The ground-state spin of Cr₁₇ as a ring of 17

All 17 sites are Cr³⁺ (s = 3/2). H = Σ J Sᵢ·Sⱼ over 17 bonds (model values, cm⁻¹):
J = 12 on the path 1–2–…–17, 1–17
Without diagonalizing, which total spin from 1/2 to 51/2 has the least energy E(S)? M is the total Sᶻ.

Bounds are rounded outwards (lower ones down, upper ones up) unless marked “about”. Differences and the percentage come from the printed bounds.

Lieb–Mattis fails on the loop 1–2–3–4–5–6–7–8–9–10–11–12–13–14–15–16–17–1, with its 17 antiferromagnetic bonds. A best collinear state turns 2, 4, 6, 8, 10, 12, 14, 16 down and frustrates 1–17, for an energy −459 + 2×27 = −405 and |M| = 3/2. A matrix-product state certifies E(1/2) ≤ −572.68. Any sector with a lower bound above that is out.

Split H − 24M into solvable pieces and their symmetry images, whose minima add up to a lower bound. S(A) sums the spins on the sites A, and a ⊗ b → c gives the sizes of two spins and of their sum. M′ is a piece's own M:
  12 S₁·S₂ − 12M′ is least at 3/2 ⊗ 3/2 → 0: 12×(−3.75) − 12×0 = −45 [17 images]
The pieces' fields total 2×12 = 24 on every site. The sum is −17×45 = −765, so at M = S, E(S) ≥ −765 + 24S. That reaches −572.68 at S ≈ 8.01, and excludes S ≥ 17/2.

A moment bound minimizes ⟨H⟩ requiring only ⟨O†O⟩ ≥ 0 for spin polynomials O of a given degree (at degree 3, scalars and vectors on connected sites), and that S² acts as S(S+1) in the moments used. Optimality adds two facts about a sector's lowest state: ⟨[H, Sᵢ·Sⱼ×Sₖ]⟩ = 0, and ⟨[O, [H, O]]⟩ ≥ 0 for O = Σ c Sᵢ·Sⱼ. Certified bounds on E(S) (costs are for S = 1/2), with a dash where one wasn't run:
S | multiplets | degree 1 (8 moments, <0.1 s) ≥ | degree 2 (332, 0.7 s) ≥ | + optimality (332, 0.8 s) ≥ | + degree 3 (472, 1 s) ≥ | trial ≤
1/2 | 6.5×10⁷ | −750.93 | −579.75 | −578.60 | −576.28 | −572.68
3/2 | 1.2×10⁸ | −746.73 | −575.53 | −574.12 | −571.70 | −565.73
5/2 | 1.6×10⁸ | −739.73 | −568.00 | – | – | –
7/2 | 1.9×10⁸ | −729.93 | −557.05 | – | – | –
9/2 | 1.9×10⁸ | −717.34 | −542.61 | – | – | –
11/2 | 1.8×10⁸ | −701.94 | −524.77 | – | – | –
13/2 | 1.6×10⁸ | −683.74 | −503.66 | – | – | –
15/2 | 1.3×10⁸ | −662.75 | −479.41 | – | – | –
The spins not listed are already excluded.

Degree 1 removes none; degree 2 removes S = 5/2 to 15/2; optimality removes none; degree 3 removes S = 3/2. E(1/2) is enclosed to 3.6 cm⁻¹ (0.63% of 572.68). So the ground state has S = 1/2, and not the collinear 3/2. The lowest level of another spin lies between −571.7 + 572.68 = 0.98 and −565.73 + 576.28 = 10.55 cm⁻¹ higher. In H − hM, no higher spin crosses before h = 0.98 cm⁻¹, about 1.0 T at g = 2 (0.9337 cm⁻¹ per tesla).

Uncertified, symmetrized ⟨Sᵢ·Sⱼ⟩ at S = 1/2 in the last relaxation (trial state in brackets), for one bond of each symmetry class: −2.82 (−2.81) on 1–2.